A particle in a convex quadrilateral

The vertices are A(0, 0), B(7, 0), C(6, 3) and D(0, 6). Bound the lowest eigenvalue λ of the continuum −∇² with hard walls.

Bounds are rounded outwards (lower ones down, upper ones up), and mean energies are rounded up. Gaps and errors come from the printed bounds.

Each side has a linear function d that vanishes on it, and a point's distance from it is d/|∇d|.

side | function | length | value at (3, 2) | length/distance
AB | d₁ = y | 7 | 2 | 7/2
BC | d₂ = 21 − 3x − y | √10 | 10 | 1
CD | d₃ = 12 − x − 2y | 3√5 | 5 | 3
DA | d₄ = x | 6 | 3 | 2

The area is S = 28.5, the perimeter P = 22.870, and the last column adds up to Q = 9.5000. As 2d₁ + d₃ + d₄ = 12, the inradius is R ≤ 12/(2 + √5 + 1) ≤ 2.292. With j = 2.4048255… the first zero of J₀, the classical inequalities for convex regions give:

name | inequality | bound
Hersch | λ ≥ (π/2R)² | 0.4696
Makai | λ ≥ (πP/4S)² | 0.3972
Faber–Krahn | λ ≥ πj²/S | 0.6374
Pólya–Szegő | λ ≤ j²Q/2S | 0.9639
Pólya | λ ≤ (πP/2S)² | 1.589

Next, |∇ψ|² = (1/40)(∂xψ − 3∂yψ)² + (6/35)(∂xψ + 2∂yψ)² + (5/56)(3∂xψ − ∂yψ)². The longest chords in these directions are 2×(1, −3) (between D and (2, 0)), (12/5)×(1, 2) (between A and (12/5, 24/5)) and (7/3)×(3, −1) (between B and (0, 7/3)). On a chord t×v, the squared derivative along v costs at least π²/t², so λ ≥ π²(1/160 + 5/168 + 45/2744) ≥ 0.5172.

Barta's bound is the infimum of −∇²φ/φ for a positive φ. With φ = d₁ d₂^0.1 d₃^0.9 d₄^0.9 that ratio is

0.9/d₂² + 0.45/d₃² + 0.09/d₄² + 0.2/(d₁d₂) + 3.6/(d₁d₃) − 0.9/(d₂d₃) + 0.54/(d₂d₄) + 1.62/(d₃d₄).

Exact Bernstein coefficients on 15 triangles show it to be at least 0.489. At (2.2, 2), where d = (2, 12.4, 5.8, 2.2), it is 0.4905. This bound is below Faber–Krahn's.

Crouzeix–Raviart elements prove λ₂ ≥ 1.52, so Temple's bound is mean − variance/(1.52 − mean). The trial states are d₁d₂d₃d₄ times a polynomial. The mean energy and variance below belong to the polynomial that is best for Temple, and Rayleigh's upper bound has its own.

degree | terms | mean | variance | Temple | Rayleigh | gap/Rayleigh | time
0 | 1 | 0.8369 | 0.2398 | 0.4858 | 0.8369 | 42% | 4 ms
1 | 3 | 0.8183 | 0.176 | 0.5674 | 0.8169 | 31% | 5 ms
2 | 6 | 0.7973 | 0.0319 | 0.7531 | 0.7884 | 4.5% | 6 ms
4 | 15 | 0.85676 | 0.05151 | 0.7790 | 0.7862 | 0.92% | 10 ms
6 | 28 | 0.8708 | 0.0575 | 0.7822 | 0.7857 | 0.45% | 20 ms
8 | 45 | 0.8652 | 0.0541 | 0.7825 | 0.785558 | 0.39% | 30 ms

Lehmann–Goerisch with 401 quintic finite-element functions gives 0.7854632 ≤ λ ≤ 0.7854638. Measured from the latter, Temple's error at degree 8 is about 31 times Rayleigh's. At C, with 135.0°, ψ grows as r^1.33, but these polynomials as r².